Handy–Bessis bounds for the well x⁴ + x³ − 0.5x² + 6x

A particle on the whole line has H = p² + V, with V = x⁴ + x³ − 0.5x² + 6x and ħ = 2m = 1. Bound the lowest level, E₀.

Bounds, including derived ones, are rounded outwards (lower ones down, upper ones up). Widths come from the printed numbers.

The lowest state has no node, so μₜ = ∫xᵗψ dx are the moments of a positive measure. For a test function h, (H − E)h = R with
  R = −h″ + (x⁴ + x³ − 0.5x² + 6x − E)h.
At E = E₀, ∫Rψ dx = 0. Taking h = xᵗ gives
  μₜ₊₄ + μₜ₊₃ − 0.5μₜ₊₂ + 6μₜ₊₁ − Eμₜ − t(t − 1)μₜ₋₂ = 0
With μ₀ = 1, in terms of E, μ₁, μ₂ and μ₃,
  μ₄ = E − 6μ₁ + 0.5μ₂ − μ₃
  μ₅ = −E + 6μ₁ + Eμ₁ − 6.5μ₂ + 1.5μ₃
  μ₆ = 2 + 1.5E − 9μ₁ − Eμ₁ + 6.75μ₂ + Eμ₂ − 8μ₃
  μ₇ = −2 − 8E + 54μ₁ + 1.5Eμ₁ − 13μ₂ − Eμ₂ + 14.75μ₃ + Eμ₃

Their Hankel matrix must be positive. For instance,
  μ₂μ₄ − μ₃² = Eμ₂ − 6μ₁μ₂ + 0.5μ₂² − μ₂μ₃ − μ₃² ≥ 0
Where that fails, some h has R > 0, which the integral above forbids at E₀. At E = −7,
  h = x⁴ + 6x³ + 10x² + 3.7x + 3
  h″ = 12x² + 36x + 20
  R = x⁸ + 7x⁷ + 15.5x⁶ + 16.7x⁵ + 44.7x⁴ + 103.15x³ + 78.7x² + 7.9x + 1
R is positive, with minimum 0.11 at x ≈ −1.54. As h > 0 too, the local energy E + R/h exceeds E, and E₀ > −7 (Barta).
At E = −4.7,
  h = x⁸ + 3x⁷ − 10x⁶ − 20x⁵ + 70x⁴ + 90x³ − 60x² + 67x + 10
  h″ = 56x⁶ + 126x⁵ − 300x⁴ − 400x³ + 840x² + 540x − 120
  R = x¹² + 4x¹¹ − 7.5x¹⁰ − 25.5x⁹ + 77.7x⁸ + 124.1x⁷ − 228x⁶ + 162x⁵ + 1276x⁴ + 439.5x³ − 725x² − 165.1x + 167
R is positive, with minimum 6.7 at x ≈ −2.02. Here h changes sign at x ≈ −2.48 and −0.131. Kept only where h < 0, so that hR < 0, the test function is a trial state of energy below E, so E₀ < −4.7.
The table has the best bounds found as more moments are used, each with an exactly checked h. Diagonalization guides the search for E. The interval's width is relative to the first excitation energy, E₁ − E₀ ≈ 5.11.

moments up to | matrix size | E₀ | width | seconds
x⁴ | 3 | ≥ −8.5 | — | 0.02
x⁶ | 4 | ≥ −8.5 | — | 0.02
x⁸ | 5 | ≥ −6.9 | — | 0.03
x¹⁰ | 6 | [−6.6, −3.1] | 0.68 | 0.04
x¹² | 7 | [−6.2, −4.9] | 0.25 | 0.04
x¹⁴ | 8 | [−5.73, −5.11] | 0.12 | 0.05
x¹⁶ | 9 | [−5.73, −5.49] | 0.047 | 0.05
x²⁰ | 11 | [−5.589, −5.546] | 0.0084 | 0.08
x²⁴ | 13 | [−5.5710, −5.5641] | 0.0014 | 0.1
x²⁸ | 15 | [−5.56956, −5.5685] | 2.1×10⁻⁴ | 0.2
x³² | 17 | [−5.56920, −5.569049] | 3.0×10⁻⁵ | 0.2
x⁴⁰ | 21 | [−5.5690923, −5.5690894] | 5.7×10⁻⁷ | 0.3

Any positive factor may multiply both the measure and the test function, which changes the recursion. With moments up to x¹⁶, and factors scaled to the diagonalized state's size:

factor | E₀ | width
exp(−0.05x²) | [−5.70, −5.49] | 0.041
exp(−0.1x²) | [−5.67, −5.49] | 0.035
exp(−0.3x²) | [−5.592, −5.50] | 0.018

With the factor exp(−0.3x²),
  R = −h″ + 1.2xh′ + (x⁴ + x³ − 0.86x² + 6x + 0.6 − E)h
  μₜ₊₄ + μₜ₊₃ − 0.86μₜ₊₂ + 6μₜ₊₁ + [0.6(2t + 1) − E]μₜ − t(t − 1)μₜ₋₂ = 0
At E = −6.1,
  h = x⁶ + 5x⁵ + 5x⁴ − 3x³ + 1.4x² + 3.5
  h′ = 6x⁵ + 25x⁴ + 20x³ − 9x² + 2.8x
  h″ = 30x⁴ + 100x³ + 60x² − 18x + 2.8
  R = x¹⁰ + 6x⁹ + 9.14x⁸ + 3.7x⁷ + 38x⁶ + 97.48x⁵ + 11.796x⁴ − 119x³ − 50.27x² + 39x + 20.65
R is positive, with minimum 0.40 at x ≈ −0.661. Also h > 0, so E₀ > −6.1.
At E = −5,
  h = x⁸ + 8x⁷ + 16x⁶ − 10x⁵ − 30x⁴ + 17x³ + 4x² + 40x + 5
  h′ = 8x⁷ + 56x⁶ + 96x⁵ − 50x⁴ − 120x³ + 51x² + 8x + 40
  h″ = 56x⁶ + 336x⁵ + 480x⁴ − 200x³ − 360x² + 102x + 8
  R = x¹² + 9x¹¹ + 23.14x¹⁰ + 5.12x⁹ + 9.44x⁸ + 203.6x⁷ + 135.6x⁶ − 602.62x⁵ − 648.44x⁴ + 351x³ + 627.7x² + 200x + 20
R is positive, with minimum 1.4 at x ≈ −0.211. Here h changes sign at x ≈ −2.44 and −0.126, so E₀ < −5.

moments up to | E₀ with this factor | width | seconds
x⁴ | ≥ −8.8 | — | 0.02
x⁶ | [−7.4, 3.7] | 2.2 | 0.02
x⁸ | [−7.1, −3.9] | 0.63 | 0.03
x¹⁰ | [−5.98, −3.9] | 0.41 | 0.03
x¹² | [−5.86, −5.23] | 0.12 | 0.04
x¹⁴ | [−5.72, −5.48] | 0.047 | 0.05
x¹⁶ | [−5.592, −5.50] | 0.018 | 0.06
x²⁰ | [−5.576, −5.563] | 0.0025 | 0.09
x²⁴ | [−5.5702, −5.56872] | 2.9×10⁻⁴ | 0.1
x²⁸ | [−5.56916, −5.56898] | 3.5×10⁻⁵ | 0.2
x³² | [−5.569097, −5.569077] | 3.9×10⁻⁶ | 0.3
x⁴⁰ | [−5.56909151, −5.56909126] | 4.9×10⁻⁸ | 0.5

E₀ is concave in the coefficient of x⁴ in V, with slope ⟨x⁴⟩. The same method gives E₀ ≥ −5.6888731 at 0.98 and E₀ ≥ −5.4540196 at 1.02. The chords to E₀ ≤ −5.56909126 at 1 put ⟨x⁴⟩ in [5.75, 5.99], and diagonalization gives 5.87.

Let E* be the lowest level for V = x⁴ + x³ − 0.5x² + 3x. With test functions exp(−0.3x²) h,
  R = −h″ + 1.2xh′ + (x⁴ + x³ − 0.86x² + 3x + 0.6 − E)h
  μₜ₊₄ + μₜ₊₃ − 0.86μₜ₊₂ + 3μₜ₊₁ + [0.6(2t + 1) − E]μₜ − t(t − 1)μₜ₋₂ = 0
  μ₄ = −0.6 + E − 3μ₁ + 0.86μ₂ − μ₃
  μ₅ = 0.6 − E + 1.2μ₁ + Eμ₁ − 3.86μ₂ + 1.86μ₃
  μ₆ = (2210 + 4650E − 9450μ₁ − 2500Eμ₁ + 3999μ₂ + 2500Eμ₂ − 14300μ₃)/2500
At E = −3.2,
  h = x² − x + 0.8
  h′ = 2x − 1
  h″ = 2
  R = x⁶ − 1.06x⁴ + 4.66x³ + 2.512x² − 2.6x + 1.04
R is positive, with minimum 0.19 at x ≈ −1.34. Also h > 0, so E* > −3.2.
At E = −0.4,
  h = x⁴ − 2x² + 5x − 2
  h′ = 4x³ − 4x + 5
  h″ = 12x² − 4
  R = x⁸ + x⁷ − 2.86x⁶ + 6x⁵ + 10.52x⁴ − 12.3x³ − 2.08x² + 5x + 2
R is positive, with minimum 0.64 at x ≈ −0.371. Here h changes sign at x ≈ −2.17 and 0.482, so E* < −0.4.
Moments up to x⁴⁰ put E* in [−1.79353821, −1.79353807], and E* − E₀ in [3.77555305, 3.77555344].